CO₂²¹⁺ as an unsymmetric line: a lower bound from the local energy, built term by term

An electron moves around these fixed nuclei, with positions (x, y, z) in bohr:
  1: charge 6 at (0, 0, 0.059)
  2: charge 8 at (0, 0, 0.419)
  3: charge 8 at (0, 0, −0.445)
E is the ground-state energy. In atomic units, without the constant repulsion between the nuclei, H = −∇²/2 + V, where V is the sum over the nuclei of −(charge)/(distance from the nucleus). Write Δ for ∇².
A variational calculation with many Gaussians gives E ≈ −61.390 (computed). The task is to prove a lower bound without a basis set.

Terms that are alike share a coefficient, and are written as sums:
  Σ is over all the nuclei
  Σ_A is over nucleus 1
  Σ_B is over nucleus 2
  Σ_C is over nucleus 3
  Σ_K is over the pair (1, 2), 0.36 apart
  Σ_L is over the pair (1, 3), 0.50 apart
  Σ_M is over the pair (2, 3), 0.86 apart
  Σ_T is over the triple (1, 2, 3)
Inside a sum, a, b and d are the electron's distances from the first, second and third nucleus. So |∇a| = 1 and Δa = 2/a, and c = ∇a·∇b is the cosine of the angle between the directions to the two nuclei. Also r² = x² + y² + z².

The local energy of φ = exp(−S) is
  W = Hφ/φ = V + ΔS/2 − |∇S|²/2.
For any state ψ, integration by parts gives ⟨ψ|H − W|ψ⟩ = ∫|∇ψ − ψ∇φ/φ|²/2 ≥ 0, so E ≥ inf W (Barta's inequality). Here S must be finite inside the region. It may have cusps, but no kink across a surface, which would add a delta function to W. W is concave in the coefficients of S, so optimizing them is a convex problem with one constraint for each configuration, and only a few constraints are active. Adding a multiple of f to S changes W at the rate Δf/2 − ∇S·∇f. It can raise the best bound by at most its coefficient times the sum of these rates, weighted by the active constraints' Lagrange multipliers. Limits are for ε → 0⁺. Where W diverges, the constraint is that its leading coefficient is not negative, and the rates are those of that coefficient. The rates use the printed coefficients. Multipliers and optimized values are only computed. The multipliers add up to 1, apart from those where W diverges, and negligible ones are left out. “Proved” means that W ≥ the bound was verified for all configurations by interval arithmetic on boxes, with 1/r as a coordinate far away, and with each pole bounded through its coefficient. Proved bounds are rounded down, and the gaps and their percentages come from the bounds and E as printed.

Start with S = α Σ_A(a) + β Σ_B(a) + γ Σ_C(a), a product of orbitals on all the nuclei. W's poles at the nuclei must not be negative, so α ≥ 6, β ≥ 8 and γ ≥ 8. But far away all the ∇a are parallel, so |∇S|² tends to at least 484, and the best bound is only −242. S needs each cusp only near its own nucleus.

Each new term comes from a scan of simple ones, with additive constants sized from the variational calculation. Every candidate in turn is added, with all the coefficients roughly optimized, and one is picked by how close its bound comes to the computed E, with a penalty for a long formula. The other candidates shown are sampled afterwards, favouring those that gain, but leaving out any that beat it or nearly tie. Pairs of the candidates shown are tried too, though some may be skipped. A pair is kept only if it looks clearly better than those tried that include the term picked and have no tiny coefficient. The search also tries dropping a term that it added earlier, or changing any additive constant in it. These tries are reported only when they are adopted.

Round 1. About 270 candidates are tried for a term δf, including these:
  f = ln(Σ(exp(−6a))), for which, with m for the sum, ∇m = Σ((−6 exp(−6a))∇a), Δm = Σ((36 − 12/a) exp(−6a)) and Δf = Δm/m − |∇m|²/m².
  f = Σ_T(abd/(a + b + d)²).
  f = ln(1.5 Σ_A(exp(−10a)) + Σ_B(exp(−10a)) + Σ_C(exp(−10a))).
  f = ln(0.1 + r²), Δf = 6/(0.1 + r²) − 4r²/(0.1 + r²)².
With all the coefficients optimized again:
  f | best δ | bound
  ln(Σ(exp(−6a))) | −1.2 | −63.7
  Σ_T(abd/(a + b + d)²) | 43 | −71.7
  ln(1.5 Σ_A(exp(−10a)) + Σ_B(exp(−10a)) + Σ_C(exp(−10a))) | −0.64 | −70.0
  ln(0.1 + r²) | no gain (meaning under about 1% of what is left to gain)
Keep ln(Σ(exp(−6a))), so that S = α Σ_A(a) + β Σ_B(a) + γ Σ_C(a) + δ ln(Σ(exp(−6a))).
With δ = −1.25, γ = 1, β = 1.7 and α = −0.4, E ≥ −63.9 is proved, which leaves a gap of 2.5 to the computed E.
At the optimum, the active constraints are:
  (1) (0.115, 0, 0.314), 0.16 from nucleus 2: multiplier 0.73
  (2) (0, 0, 0.53), 0.11 from nucleus 2: multiplier 0.2
  (3) (0, 0, −0.51), 0.065 from nucleus 3: multiplier 0.07
  (4) (ε, 0, 0.059), on nucleus 1: εW → α − 5.15δ − 6 (to three digits), multiplier 0.22

Round 2. About 260 candidates are tried for a term ηf, including these:
  f = Σ_A(ln(0.05 + a)), Δf = Σ_A(2/(a(0.05 + a)) − 1/(0.05 + a)²).
  f = Σ_T(ln(a + b + d)).
  f = ln(0.2 Σ_A(exp(−6a)) + Σ_B(exp(−6a)) + Σ_C(exp(−6a))).
  f = ln(Σ_A(exp(−6a)) + 5 Σ_B(exp(−6a)) + Σ_C(exp(−6a))).
  f = ln(Σ_A(exp(−4a)) + Σ_B(exp(−4a)) + 0.03 Σ_C(exp(−4a))).
With all the coefficients optimized again:
  f | rates at (1), (2), (3), (4) | weighted sum | best η | bound
  Σ_A(ln(0.05 + a)) | 3.3, −17, −14, 20 | 2.4 | 0.024 | −63.71
  Σ_T(ln(a + b + d)) | 3.5, −13, −9.0, 1.2 | −0.41 | −0.10 | −63.71
  ln(0.2 Σ_A(exp(−6a)) + Σ_B(exp(−6a)) + Σ_C(exp(−6a))) | −2.1, 5.9, −32, −3.3 | −3.3 | −0.29 | −62.96
  ln(Σ_A(exp(−6a)) + 5 Σ_B(exp(−6a)) + Σ_C(exp(−6a))) | −2.7, 5.7, −28, −3.7 | −3.6 | −0.36 | −62.68
  ln(Σ_A(exp(−4a)) + Σ_B(exp(−4a)) + 0.03 Σ_C(exp(−4a))) | −1.4, 8.5, 24, −3.2 | 1.7 | 0.27 | −63.41
Keep ln(Σ_A(exp(−6a)) + 5 Σ_B(exp(−6a)) + Σ_C(exp(−6a))), so that S = α Σ_A(a) + β Σ_B(a) + γ Σ_C(a) + δ ln(Σ(exp(−6a))) + η ln(Σ_A(exp(−6a)) + 5 Σ_B(exp(−6a)) + Σ_C(exp(−6a))).
With η = −0.36, δ = −0.94, γ = 0.7, β = 1.1 and α = −0.04, E ≥ −62.7 is proved, which leaves a gap of 1.3.
At the optimum, the active constraints are:
  (1) (0.13, 0, 0.3), 0.18 from nucleus 2: multiplier 0.492
  (2) (0.12, 0, 0.05), 0.12 from nucleus 1: multiplier 0.29
  (3) (0, 0, 0.504), 0.085 from nucleus 2: multiplier 0.21
  (4) (0, 0, −0.49), 0.045 from nucleus 3: multiplier 0.008

Round 3. About 250 candidates are tried for a term ζf, including these:
  f = Σ_K(1/(a² + b²)), Δf = Σ_K(−12/(a² + b²)² + 8a²/(a² + b²)³ + 8b²/(a² + b²)³ + 16abc/(a² + b²)³).
  f = Σ_L((a − b)²/(a + b)²), Δf = Σ_L(4(a − b)/(a(a + b)²) − 4(a − b)/(b(a + b)²) + 4(1 − c)/(a + b)² − 4(a − b)²/(a(a + b)³) − 4(a − b)²/(b(a + b)³) + 12(1 + c)(a − b)²/(a + b)⁴).
  f = √(0.1 + r²), Δf = 3/√(0.1 + r²) − r²/((0.1 + r²)√(0.1 + r²)).
  f = Σ_A(√(0.01 + a²)), Δf = Σ_A(3/√(0.01 + a²) − a²/((0.01 + a²)√(0.01 + a²))).
  f = Σ_A(√(0.1 + a²)), Δf = Σ_A(3/√(0.1 + a²) − a²/((0.1 + a²)√(0.1 + a²))).
  f = z/√(0.1 + r²), Δf = 3r²z/((0.1 + r²)²√(0.1 + r²)) − 5z/((0.1 + r²)√(0.1 + r²)).
  f = Σ_M(1/(a + b)), Δf = Σ_M(−2/(a(a + b)²) − 2/(b(a + b)²) + 4(1 + c)/(a + b)³).
With all the coefficients optimized again:
  f | rates at (1), (2), (3), (4) | weighted sum | best ζ | bound
  Σ_K(1/(a² + b²)) | −16, 130, 230, 23 | 78 | 0.00066 | −62.65
  Σ_L((a − b)²/(a + b)²) | 0.38, 7.6, 3.2, −46 | 2.7 | 0.018 | −62.66
  √(0.1 + r²) | 2.2, 2.2, −6.2, −6.1 | 0.37 | 1.5 | −62.34
  Σ_A(√(0.01 + a²)) | 2.4, 2.6, −7.1, −7.6 | 0.38 | 0.27 | −62.62
  Σ_A(√(0.1 + a²)) | 2.2, 1.9, −5.7, −6.5 | 0.38 | 1.5 | −62.29
  z/√(0.1 + r²) | −0.84, 4.0, −7.9, 8.4 | −0.85 | −0.38 | −62.60
  Σ_M(1/(a + b)) | −1.2, −0.86, 9.5, −0.010 | 1.2 | 0.27 | −62.49
Keep Σ_A(√(0.1 + a²)), so that S = α Σ_A(a) + β Σ_B(a) + γ Σ_C(a) + δ ln(Σ(exp(−6a))) + η ln(Σ_A(exp(−6a)) + 5 Σ_B(exp(−6a)) + Σ_C(exp(−6a))) + ζ Σ_A(√(0.1 + a²)).
With ζ = 1.5, η = −0.48, δ = −0.94, γ = 0.1, β = 0.29 and α = −0.61, E ≥ −62.34 is proved, which leaves a gap of 0.95.
At the optimum, the active constraints are:
  (1) (0.1, 0, 0.28), 0.17 from nucleus 2: multiplier 0.44
  (2) (0.2, 0, −0.03), 0.22 from nucleus 1: multiplier 0.32
  (3) (0, 0, 0.504), 0.085 from nucleus 2: multiplier 0.23
  (4) (0, 0, 0.09), 0.031 from nucleus 1: multiplier 0.01
  (5) (ε, 0, 0.059), on nucleus 1: εW → α − 5.15δ − 3.69η − 6 (to three digits), multiplier 0.27

Round 4. About 240 candidates are tried for a term κf, including these:
  f = ln(Σ_A(exp(−4a)) + Σ_B(exp(−4a)) + 10 Σ_C(exp(−4a))).
  f = Σ_K(ln(0.1 + (a − b)²)), Δf = Σ_K(4(a − b)/(a(0.1 + (a − b)²)) − 4(a − b)/(b(0.1 + (a − b)²)) + 4(1 − c)/(0.1 + (a − b)²) + 8(a − b)²(c − 1)/(0.1 + (a − b)²)²).
  f = Σ_K(a/(a + b)), Δf = Σ_K(2/(a(a + b)) − 2(2 + c)/(a + b)² − 2a/(b(a + b)²) + 4a(1 + c)/(a + b)³).
  f = ln(Σ_A(exp(−10a)) + Σ_B(exp(−10a)) + 5 Σ_C(exp(−10a))).
With all the coefficients optimized again:
  f | rates at (1), (2), (3), (4), (5) | weighted sum | best κ | bound
  ln(Σ_A(exp(−4a)) + Σ_B(exp(−4a)) + 10 Σ_C(exp(−4a))) | −4.6, 0.13, 5.6, −39, −1.6 | −1.5 | −0.26 | −62.07
  Σ_K(ln(0.1 + (a − b)²)) | 30, −2.1, −30, −67, −3.1 | 4.1 | 0.031 | −62.24
  Σ_K(a/(a + b)) | 2.9, −2.4, −0.92, 71, 2.8 | 1.8 | 0.15 | −62.05
  ln(Σ_A(exp(−10a)) + Σ_B(exp(−10a)) + 5 Σ_C(exp(−10a))) | 12, 35, −20, −260, −9.4 | 6.7 | 0.064 | −62.16
Keep Σ_K(a/(a + b)), so that S = α Σ_A(a) + β Σ_B(a) + γ Σ_C(a) + δ ln(Σ(exp(−6a))) + η ln(Σ_A(exp(−6a)) + 5 Σ_B(exp(−6a)) + Σ_C(exp(−6a))) + ζ Σ_A(√(0.1 + a²)) + κ Σ_K(a/(a + b)).
With κ = 0.15, ζ = 1.4, η = −0.44, δ = −0.95, γ = 0.45, β = 0.76 and α = −0.91, E ≥ −62.08 is proved, which leaves a gap of 0.69.
At the optimum, the active constraints are:
  (1) (0.19, 0, 0.02), 0.19 from nucleus 1: multiplier 0.413
  (2) (0, 0, 0.28), 0.14 from nucleus 2: multiplier 0.31
  (3) (0, 0, 0.533), 0.11 from nucleus 2: multiplier 0.26
  (4) (0, 0, 0.04), 0.019 from nucleus 1: multiplier 0.01
  (5) (0, 0, −0.58), 0.14 from nucleus 3: multiplier 0.007
  (6) (ε, 0, 0.419), on nucleus 2: εW → β − 5.35δ − 5.86η − 2.78κ − 8 (to three digits), multiplier 0.4

Round 5. About 230 candidates are tried for a term νf, including these:
  f = Σ_B(ln(0.2 + a)), Δf = Σ_B(2/(a(0.2 + a)) − 1/(0.2 + a)²).
  f = Σ_M((a − b)⁴), Δf = Σ_M(8(a − b)³/a − 8(a − b)³/b + 24(1 − c)(a − b)²).
  f = ln(Σ_A(exp(−4a)) + 0.5 Σ_B(exp(−4a)) + Σ_C(exp(−4a))).
  f = Σ_M(b/(0.05 + a)), Δf = Σ_M(2/(b(0.05 + a)) − 2b/(a(0.05 + a)²) − 2c/(0.05 + a)² + 2b/(0.05 + a)³).
  f = ln(30 Σ_A(exp(−6a)) + Σ_B(exp(−6a)) + Σ_C(exp(−6a))).
  f = Σ_L(1/(a² + b²)), Δf = Σ_L(−12/(a² + b²)² + 8a²/(a² + b²)³ + 8b²/(a² + b²)³ + 16abc/(a² + b²)³).
With all the coefficients optimized again:
  f | rates at (1), (2), (3), (4), (5), (6) | weighted sum | best ν | bound
  Σ_B(ln(0.2 + a)) | −5.8, 7.2, −7.9, −9.7, −7.8, 5.0 | −0.37 | −0.023 | −62.04
  Σ_M((a − b)⁴) | 0.077, 8.9, −20, 0.34, −17, −2.6 | −3.6 | −0.072 | −61.89
  ln(Σ_A(exp(−4a)) + 0.5 Σ_B(exp(−4a)) + Σ_C(exp(−4a))) | 8.8, −17, 13, −140, 13, −2.6 | −0.60 | −0.31 | −61.94
  Σ_M(b/(0.05 + a)) | 17, 81, 160, 46, −2.1, −350 | −66 | −0.00022 | −62.04
  ln(30 Σ_A(exp(−6a)) + Σ_B(exp(−6a)) + Σ_C(exp(−6a))) | 13, −42, 36, −270, 36, −1.3 | −1.3 | −0.16 | −61.90
  Σ_L(1/(a² + b²)) | 19, −18, 21, −170, 82, 0 | 6.6 | 0.0028 | −62.04
Keep Σ_M((a − b)⁴), so that S = α Σ_A(a) + β Σ_B(a) + γ Σ_C(a) + δ ln(Σ(exp(−6a))) + η ln(Σ_A(exp(−6a)) + 5 Σ_B(exp(−6a)) + Σ_C(exp(−6a))) + ζ Σ_A(√(0.1 + a²)) + κ Σ_K(a/(a + b)) + ν Σ_M((a − b)⁴).
With ν = −0.08, κ = 0.11, ζ = 1.6, η = −0.5, δ = −0.886, γ = 0.33, β = 0.43 and α = −0.696, E ≥ −61.9 is proved, which leaves a gap of 0.51.

In all, S = −0.696 Σ_A(a) + 0.43 Σ_B(a) + 0.33 Σ_C(a) − 0.886 ln(Σ(exp(−6a))) − 0.5 ln(Σ_A(exp(−6a)) + 5 Σ_B(exp(−6a)) + Σ_C(exp(−6a))) + 1.6 Σ_A(√(0.1 + a²)) + 0.11 Σ_K(a/(a + b)) − 0.08 Σ_M((a − b)⁴)
gives E ≥ −61.9. The gap is 0.83% of the binding energy, −E.